Is there a gap in a weighted Fredkin chain?

Each site of an infinite chain has the states |u⟩, |d⟩, and H = Σhᵢ, where hᵢ acts on 3 consecutive sites as P₁ + P₂ + P₃, with orthogonal projectors on
P₁: |udu⟩ − 2|uud⟩
P₂: 2|dud⟩ − |udd⟩
P₃: |uuu⟩
Bound Δ, the infimum of the positive spectrum over all finite defects and domain walls between zero-energy states.

All bounds are rounded outwards (lower ones down, upper ones up). The percentage width comes from the printed bounds, as does the percentage after “at least”, which is rounded down.

The moves conserve the count N(d). Up to period 3, the repeating pattern on which no term acts is d.

Upper bounds. H maps a finite defect in such patterns only to other shapes and positions of it, and any positive level among these is at least Δ (z is the Bloch phase per step, tried at ±1). A search of hundreds of defects for low levels gave this example:
- …ddd u ddd… only hops, in steps of 1. On it 5H = 5 − 2z − 2z⁻¹. At z = 1 this is 1/5.

On 4 sites, h₁+h₂ splits the strings on which it acts into connected classes:
uuuu: 2
uuud uudu uduu: [[9,−2,0], [−2,5,−2], [0,−2,1]]/5, characteristic polynomial (x − 1)(25x² − 50x + 1), eigenvalues (5 − 2√6)/5, 1, (5 + 2√6)/5
uudd udud: [[5,−4], [−4,5]]/5, eigenvalues 1/5, 9/5
uddu duud dudu (and 1 more with this spectrum): [[1,0,−2], [0,4,−2], [−2,−2,5]]/5, eigenvalues 0, 3/5, 7/5
duuu: 1

On 5 sites, h₁+h₂+h₃ has these classes:
uuuuu: 3
uuuud uuudu uuduu uduuu: [[14,−2,0,0], [−2,10,−2,0], [0,−2,5,−2], [0,0,−2,6]]/5, characteristic polynomial (x − 2)(25x³ − 125x² + 172x − 64), eigenvalues 0.608, 1.41, 2, 2.98
uuudd uudud uuddu uduud ududu: [[10,−4,0,0,0], [−4,9,0,−2,0], [0,0,5,0,−4], [0,−2,0,5,−2], [0,0,−4,−2,6]]/5, characteristic polynomial (x − 2)(625x⁴ − 3125x³ + 4725x² − 2475x + 314), eigenvalues 0.184, 0.763, 1.30, 2, …
uuddd ududd uddud duudd dudud: [[5,−4,0,0,0], [−4,6,−2,0,0], [0,−2,5,0,−2], [0,0,0,5,−4], [0,0,−2,−4,9]]/5, characteristic polynomial (x − 1)(625x⁴ − 3125x³ + 4725x² − 2075x + 234), eigenvalues 0.174, 0.454, 1, 1.98, …
udduu duuud duudu duduu: [[1,0,0,−2], [0,9,−2,0], [0,−2,5,−2], [−2,0,−2,5]]/5, characteristic polynomial 125x⁴ − 500x³ + 610x² − 220x + 1, eigenvalues 0.00460, 0.641, 1.36, 2.00
udddu duddu dduud ddudu (and 1 more with this spectrum): [[1,−2,0,0], [−2,5,0,−2], [0,0,4,−2], [0,−2,−2,5]]/5, characteristic polynomial x(x − 1)(25x² − 50x + 17), eigenvalues 0, (5 − 2√2)/5, 1, (5 + 2√2)/5
duuuu: 2
dduuu: 1

A short certificate, checked exactly, is M = 0.25{h₁,h₂} + 0.56{h₂,h₃} + 0.19{h₃,h₄} + 0.55{h₁,h₃} + 0.45{h₂,h₄} + {h₁,h₄} + ΣᵢΣ_P aᵢ(P) Pᵢ ≥ 0, where h = ΣP:
projector | a₁, a₂, a₃, a₄ | 1 − Σa
P₁ | 0.13, 0.33, 0.3, 0.09 | 0.15
P₂ | 0.08, 0.38, 0.35, 0.04 | 0.15
P₃ | 0, −0.05, 0.85, 0.05 | 0.15
The anticommutators have total weight 1 at each distance up to 3, as in H², and farther terms commute and have products ≥ 0. So the translates of M add up to at most H² − 0.15H, and Δ ≥ 0.15.

Lower bounds. Let εₘ be the least nonzero level of m consecutive terms with open ends. Terms more than 2 apart commute, so their products are ≥ 0, and ‖h‖ ≤ 1. Squaring the block and adding its translates, as Knabe did, then gives Δ ≥ (mεₘ − 2²)/(m − 2), which no length below makes positive. More flexibly, a semidefinite program makes Σᵢⱼhᵢhⱼ/(m − |i − j|) − γΣhᵢ/m + Y⊗1 − 1⊗Y ≥ 0 on the block, where Y acts on the excited states of m − 1 terms, within each class of strings that they connect. Over all translates Y cancels and only distant products are missing, so H² ≥ γH and Δ ≥ γ.
m | largest matrix | εₘ ≥ | in the class of | unknowns in Y | γ | seconds
3 | 5 | 0.00460 | udduu | 17 | 0.169 | 0.03
4 | 9 | 0.00111 | uddduu | 65 | 0.199999 | 0.05
5 | 14 | 0.000275 | udddduu | – | not run | 0.01
6 | 28 | 0.00006 | uddddduu | – | not run | 0.02
7 | 48 | 0.00001 | udddddduu | – | not run | 0.04
8 | 90 | 0.000004 | uddddddduu | – | not run | 0.07
9 | 165 | 0.000001 | udddddddduu | – | not run | 0.2

What mattered at m = 4. Each version of that inequality is limited by a worst block state (uncertified), whose products at distance 0, 1, … add up to about the best γ, in units of its energy. With Y = 0 it has <1, 3, 50, 47% of its energy on successive terms, whereas Y forces equal shares.
version | % of its energy in the leading parts of h | products by distance | γ
Y = 0 | P₁: 59, P₃: 38, P₂: 3 | 1.000, −1.332, ≈0, ≈0 | none
no products beyond distance 2 | P₂: 57, P₁: 43 | 1.000, −0.586, −0.236 | 0.178
full | P₂: 100 | 1.000, −0.800, ≈0, ≈0 | 0.199999

So 0.199999 ≤ Δ ≤ 1/5, a width of under 0.001% of the upper bound. The level ε₉ ≤ 0.000002, with ≈0, ≈0, ≈0, ≈0, <1, 1, 3, 49, 47% of its energy on successive terms, lies at least 99% below Δ: the ends put it inside the bulk gap.